Freezing one spin at a time: a lower bound for a C₁₄H₁₄ dianion with one hexagon in the Hubbard model

The neutral parent is C₁₄H₁₄, with the SMILES [CH2]C(=C)c1cc(C=C)c([CH2])cc1C=C. Its 14 carbons, numbered in that order, have one π orbital each, and the 14 bonds are 1–2–3, 4–5–6–7–8, 9–10, 11–12–13–14, 2–4, 4–12, 6–9 and 9–11. The Hamiltonian is H = −t Σ hᵢⱼ + U Σ nᵢ↑nᵢ↓, where hᵢⱼ = Σσ (c†ᵢσ cⱼσ + h.c.) hops along a bond. Here t = 1 and U = 6, so energies are in units of t.

We bound E₀, the lowest energy of this finite lattice model with 16 π electrons, from below using only 14×14 matrices.

Bounds are rounded outwards (lower ones down, upper ones up), unless marked “about”. Gaps and percentages come from the printed numbers.

The Hückel levels are ±2.373, ±1.840, ±1.576, ±1.182, ±0.877, ±0.578 and 0 (twice), so 16 free electrons close a shell below a gap of 0.578. Minimizing the one-body part and the interaction separately gives about −4.85. From above, the best determinant found, which breaks spin symmetry with |n↑ − n↓| up to 0.94, gives 5.623 and a matrix-product state of bond dimension 200 gives E₀ ≤ 3.597, a correlation energy of 2.026.

Every multiplet has a state with eight electrons of each spin. Write H = H↑ + H↓, where H↑ has the up spins' one-body terms and half of the interaction. The down electrons don't move in H↑ (a Falicov–Kimball model), so its minimum is found by freezing them on eight atoms, raising those by 3, and filling the lowest eight levels. H↓ has the same minimum. There are 3,003 patterns, in 2,211 symmetry classes, and all were bounded in interval arithmetic in 0.2 s. These are the lowest eight and the highest two. A bond is cut if just one of its ends holds a frozen electron.

frozen on | equivalent patterns | bonds cut | moving electrons there | energy ≥
{2, 4, 5, 6, 7, 9, 12, 14} | 1 | 8 | 2.45 | 0.7251
{2, 4, 5, 6, 7, 9, 12, 13} | 1 | 7 | 2.43 | 0.7491
{2, 5, 6, 7, 9, 12, 13, 14} | 1 | 9 | 2.48 | 0.7604
{2, 4, 5, 7, 9, 12, 13, 14} | 1 | 9 | 2.49 | 0.7715
{2, 5, 6, 7, 9, 11, 12, 13} | 1 | 8 | 2.45 | 0.7724
{2, 4, 5, 7, 9, 11, 12, 13} | 1 | 8 | 2.47 | 0.8021
{2, 5, 6, 7, 9, 11, 12, 14} | 1 | 9 | 2.48 | 0.8224
{2, 4, 5, 7, 9, 11, 12, 14} | 1 | 9 | 2.49 | 0.8448
{1, 3, 4, 5, 8, 10, 11, 14} | 1 | 10 | 2.68 | 2.4941
{1, 3, 4, 6, 8, 10, 11, 14} | 1 | 13 | 2.79 | 2.5478

With {2, 4, 5, 6, 7, 9, 12, 14} frozen, the filled levels are −0.904, −0.604, −0.479, −0.329, −0.068, 0, 1.256 and 1.854, and the next is 3.127. Before rounding, the filled levels add up to the table's first energy, so E₀ ≥ 2×0.7251 = 1.4502. That closes 75% of the distance from −4.85 to the upper bound and leaves 106% of the correlation energy.

Nothing yet makes the frozen and the moving electrons share one density, as the two spins do at Sᶻ = 0 in any multiplet. Adding Σ wᵢ(nᵢ↑ − nᵢ↓) to H↑ and subtracting it from H↓ leaves H unchanged, and keeps the halves mirror images. A moving electron now pays wᵢ and a frozen one −wᵢ. The table gives mean densities per spin and atom for the pattern above, each rounded on its own, and tuned values of w, with w₁ = 0.

equivalent atoms | frozen | moving | trial state | w
1, 3 | 0 | 0.94 | 0.52 | 0
2 | 1 | 0.23 | 0.54 | −0.21
4 | 1 | 0.54 | 0.60 | −0.17
5 | 1 | 0.32 | 0.59 | −0.1
6 | 1 | 0.53 | 0.62 | −0.2
7 | 1 | 0.23 | 0.57 | −0.12
8 | 0 | 0.94 | 0.54 | −0.03
9 | 1 | 0.25 | 0.59 | −0.21
10 | 0 | 0.95 | 0.57 | 0
11 | 0 | 0.89 | 0.61 | −0.1
12 | 1 | 0.26 | 0.62 | −0.19
13 | 0 | 0.88 | 0.57 | −0.12
14 | 1 | 0.08 | 0.55 | −0.03

lowest patterns now | bonds cut | filled levels' sum ≥ | Σw over the pattern | energy ≥
{2, 4, 5, 7, 10, 12, 13, 14} | 7 | 0.3362 | −0.94 | 1.2762
{1, 2, 3, 5, 7, 8, 10, 12} | 8 | 0.6270 | −0.65 | 1.2770
{1, 4, 5, 6, 7, 8, 11, 13} | 8 | 0.4418 | −0.84 | 1.2818
{2, 4, 5, 7, 9, 12, 13, 14} | 9 | 0.1325 | −1.15 | 1.2825
{2, 6, 7, 8, 10, 12, 13, 14} | 8 | 0.3826 | −0.9 | 1.2826
{1, 4, 5, 7, 9, 12, 13, 14} | 9 | 0.3428 | −0.94 | 1.2828

So E₀ ≥ 2×1.2762 = 2.5524, and the gap shrinks by 51%, to 52% of the correlation energy. For other U and electron numbers N the same steps give:

U | N | a lowest pattern at w = 0 | bonds cut | E₀ ≥ | with tuned w | E₀ ≤ (determinant)
−4 | 16 | {1, 3, 4, 6, 8, 10, 11, 13} | 14 | −41.138 | −40.639 | −38.447
0.5 | 16 | {2, 4, 5, 7, 9, 12, 13, 14} | 9 | −14.883 | −14.601 | −14.502
2 | 16 | {2, 4, 5, 7, 9, 12, 13, 14} | 9 | −9.619 | −8.763 | −7.523
4 | 16 | {2, 4, 5, 6, 7, 9, 12, 14} | 8 | −3.693 | −2.679 | −0.070
8 | 16 | {2, 4, 5, 6, 7, 9, 12, 14} | 8 | 6.188 | 7.287 | 10.502
16 | 16 | {2, 4, 5, 6, 7, 9, 12, 13} | 7 | 23.440 | 24.364 | 27.567
6 | 14 | {2, 4, 6, 8, 10, 11, 13} | 13 | −6.959 | −6.959 | −4.496
6 | 18 | {2, 4, 5, 6, 7, 8, 9, 11, 12} | 4 | 11.401 | 12.804 | 16.110